Anticommuting sets for a compass model on an infinite chain of linked triangles

Each site has a spin ½ with Pauli matrices X, Y, Z, and a string is a product of these. H is the sum of h over all shifts of the site numbers by multiples of 3. Enclose the ground-state energy per cell, e₀, for
  (a) h = 4Z₁Z₂ + X₁X₃ + 4X₂X₃ + 2Y₃Y₄
  (b) h = 3Z₁Z₂ + 3Y₁Y₃ + X₂X₃ + 3X₃X₄

Bounds are rounded outwards (lower ones down, upper ones up). Percentages come from the rounded numbers as printed.

(a) Giving each term its own lowest eigenvalue, e₀ ≥ −11. After averaging the state over shifts, a string and its shifts have the same mean. These terms anticommute:
  Z₁Z₂ with X₁X₃, X₂X₃
  X₁X₃ with Y₃Y₄
  X₂X₃ with Y₃Y₄
  Y₃Y₄ with Z₄Z₅, X₄X₆
A sum Σ aP of mutually anticommuting strings squares to Σ a², so it is at least −√(Σ a²). Splitting the terms into such groups,
  4Z₁Z₂ + 4X₂X₃ ≥ −√(16 + 16) = −4√2
  X₁X₃ + 2Y₃Y₄ ≥ −√(1 + 4) = −√5
and e₀ ≥ −4√2 − √5 ≥ −7.8930.

Putting a = ⟨P⟩ gives Σ⟨P⟩² ≤ 1 on any such set. These inequalities can be added with weights, even where the sets overlap. The weighted sets
  4 × {Z₁Z₂, X₂X₃}
  1 × {X₂X₃, Y₃Y₄}
  2 × {Y₃Y₄, Z₄Z₅, X₄X₆}
add up to 6⟨Z₁Z₂⟩² + 2⟨X₁X₃⟩² + 5⟨X₂X₃⟩² + 3⟨Y₃Y₄⟩² ≤ 7. By Cauchy–Schwarz, with each squared coupling divided by its coefficient in that sum,
  ⟨h⟩² ≤ 7·(16/6 + 1/2 + 16/5 + 4/3) = 539/10,
so e₀ ≥ −7.3417.

For an upper bound, take the state (unnormalized, with Z = 1 on ↑), repeated every three sites:
  |↑↑↑⟩ − 2i|↑↑↓⟩ + 4i|↑↓↑⟩ − 3|↑↓↓⟩ + i|↓↑↑⟩ − 4|↓↑↓⟩ + 2|↓↓↑⟩ on sites 1, 2 and 3, with ⟨Y₁⟩ = −10/17, ⟨Y₃⟩ = 28/51, ⟨X₁X₃⟩ = −8/17, ⟨Z₁Z₂⟩ = −11/17, ⟨X₂X₃⟩ = −38/51
A term's mean is the product of its parts' means in the blocks. This gives ⟨h⟩ = 4·(−11/17) − 8/17 + 4·(−38/51) + 2·(28/51)·(−10/17) = −1932/289 ≤ −6.6851.

Hence −7.3417 ≤ e₀ ≤ −6.6851, a gap of 9.8% of the trial energy's depth below the spectrum's mean (at 0). A ring of 12 sites gives −6.924 (uncertified).

(b) Term by term, e₀ ≥ −10. These terms anticommute:
  Z₁Z₂ with Y₁Y₃, X₂X₃
  Y₁Y₃ with X₂X₃, X₃X₄
  X₃X₄ with Z₄Z₅, Y₄Y₆
Grouping the terms,
  3X₃X₄ + 3Z₄Z₅ + 3Y₄Y₆ ≥ −√(9 + 9 + 9) = −3√3
  X₂X₃ ≥ −1
and e₀ ≥ −1 − 3√3 ≥ −6.1962.

The weighted sets
  1 × {Z₁Z₂, Y₁Y₃, X₂X₃}
  3 × {X₃X₄, Z₄Z₅, Y₄Y₆}
add up to 4⟨Z₁Z₂⟩² + 4⟨Y₁Y₃⟩² + ⟨X₂X₃⟩² + 3⟨X₃X₄⟩² ≤ 4. By Cauchy–Schwarz,
  ⟨h⟩² ≤ 4·(9/4 + 9/4 + 1 + 9/3) = 34,
so e₀ ≥ −√34 ≥ −5.8310.

For an upper bound, take the state, repeated every three sites:
  |↑↑↑⟩ + 3|↑↑↓⟩ − 4|↑↓↑⟩ − 5|↑↓↓⟩ − 5|↓↑↑⟩ − 4|↓↑↓⟩ + 3|↓↓↑⟩ + |↓↓↓⟩ on sites 1, 2 and 3, with ⟨X₁⟩ = ⟨X₂X₃⟩ = −2/3, ⟨X₃⟩ = 46/51, ⟨Y₁Y₃⟩ = −22/51, ⟨Z₁Z₂⟩ = −31/51
This gives ⟨h⟩ = 3·(−31/51) + 3·(−22/51) − 2/3 + 3·(46/51)·(−2/3) = −95/17 ≤ −5.5882.

Hence −5.8310 ≤ e₀ ≤ −5.5882, a gap of 4.3% of the trial energy's depth below the spectrum's mean (at 0). A ring of 12 sites gives −5.642.